A pseudospin-7/2 Bose gas with collision energies 0, 5, 4, 7: bounds for all particle numbers

N bosons share the 8 states of a pseudospin f = 7/2, such as the lowest Landau level of a sphere with 7 vortices. With n_F the number of pairs of total spin F = 1, 3, 5, 7,
H = 5 n₃ + 4 n₅ + 7 n₇.
Bound the ground-state energy E_N for every N, and the energy per pair e = lim 2E_N/N².

Bounds are rounded outwards (lower ones down, upper ones up), and the certificate's constant down. Gaps and percentages come from the printed numbers.

The energy per pair is linear in the fractions x_F of pairs with each F, and any condensate bounds it from above. In one Zeeman state the x_F are squared Clebsch–Gordan coefficients, and the energies are about 7 for |7/2⟩, 5.615 for |5/2⟩, 5.625 for |3/2⟩ and 4.644 for |1/2⟩. The lowest has x = (4/21, 2/11, 20/91, 175/429). Among all superpositions of two Zeeman states, the following have the two lowest interior minima. The state √p |5/2⟩ + √(1 − p) |−5/2⟩ has (73/13) p² + (73/13) (1 − p)² + (18526/3003) p(1 − p), which is 13063/3003 ≤ 4.3500 at p = 1/2. The state √p |5/2⟩ + √(1 − p) |−3/2⟩ has at most (73/13) p² + (2413/429) (1 − p)² + 6.36231 p(1 − p), which is at most 4.4006 at p = 0.501. A search over all 8 amplitudes finds nothing below the best of these, so e ≤ 4.3500, with x ≈ (0.1488, 0.0947, 0.4730, 0.2835).

For k = 1, …, 7, the rank-k multipole's square, N + 2 Σ R_k(F) n_F with the 6j symbol R_k(F) = 8{7/2 7/2 F; 7/2 7/2 k}, isn't negative. So G_k = Σ R_k(F) x_F ≥ −1/(N − 1), which tends to 0. Minimizing over the x_F under such conditions bounds e from below. Start from e ≥ 0 at x₁ = 1, and each time impose the violated one that gains most. Bounds come from the unrounded minima.
1. G₁ = (−59 x₁ − 39 x₃ − 3 x₅ + 49 x₇)/63 is −59/63 there. Imposing G₁ ≥ 0 gives e ≥ 3.8240, at x₁ = 49/108 and x₇ = 59/108. In its place, G₃ (which was −0.62) would give 3.0296, G₆ (which was −0.33) would give 1.9642 and G₅ (which was −0.048) would give 0.4642.
2. G₃ = (−143 x₁ + 93 x₃ − 3 x₅ + 49 x₇)/231 is −0.165 there. Imposing G₃ ≥ 0 gives e ≥ 4.1730, at x₅ = 49/52 and x₇ = 3/52. In its place, G₆ (which was −0.15) would give 4.0204 and G₅ (which was −0.013) would give 3.8365.
3. G₂ = (85 x₁ + 5 x₃ − 55 x₅ + 49 x₇)/105 is −7/15 there. Imposing G₂ ≥ 0 gives e ≥ 4.3464, at x₁ ≈ 0.146, x₃ ≈ 0.093, x₅ ≈ 0.482 and x₇ ≈ 0.279.
All 7 now hold. As Σ x_F = 1,
5 x₃ + 4 x₅ + 7 x₇ ≥ 4.34643 + 1.9432 G₁ + 4.5673 G₃ + 0.3715 G₂,
so for every N, 4.34643 N(N − 1) − 6.882 N ≤ 2E_N ≤ (13063/3003) N(N − 1). This certificate is rounded.

Unrounded, the best condensate has G₁ = 0, G₂ ≈ 0.0095, G₃ = 0, G₄ ≈ 0.24, G₅ ≈ 0.17, G₆ ≈ 0.058, G₇ ≈ 0.14. With its energy rounded up to 4.3500, the excess of 0.00357 over 4.34643 comes from the certificate's terms (multiplier times value in the unrounded state), led by 0.3715·0.00952 for G₂ (99%). The other 1% is rounding.

Any q of the bosons have at least the q-particle ground energy, so that energy per pair also bounds e. It can be taken for the plain H, or after subtracting the best multiples of the G_k.
q | levels | e ≥, plain | e ≥, with G_k | gap | time
2 | 4 | 0.0000 | 4.3464 | 0.47% | <1 ms
3 | 10 | 2.8280 | 4.3464 | 0.47% | 90 ms
4 | 24 | 2.8280 | 4.3464 | 0.47% | 0.1 s
6 | 94 | 3.4988 | 4.3464 | 0.47% | 0.2 s
8 | 289 | 3.7562 | 4.3464 | 0.47% | 0.3 s
Gaps are shares of 46/9 − 4.3500, the gain over the mean pair energy. So 4.3464 ≤ e ≤ 4.3500. With the energy capped at that upper bound, the linear program proves that the optimal condensate has 0.145 ≤ x₁ ≤ 0.149 and a spin per boson, √(15.75 G₁), of at most 0.17.

At finite N, the bounds on E_N are:
N | ≥ (same certificate) | ≥ (linear program at this N) | ≤ (diagonalization) | ≤ (condensate)
6 | 44.5 | 47.0 | 52.5 | 65.3
8 | 94.1 | 96.1 | 105.2 | 121.8
9 | 125.5 | 126.9 | 140.6 | 156.6
12 | 245.5 | 245.5 | 264.3 | 287.1
16 | 466.5 | 466.5 | 492.7 | 522.0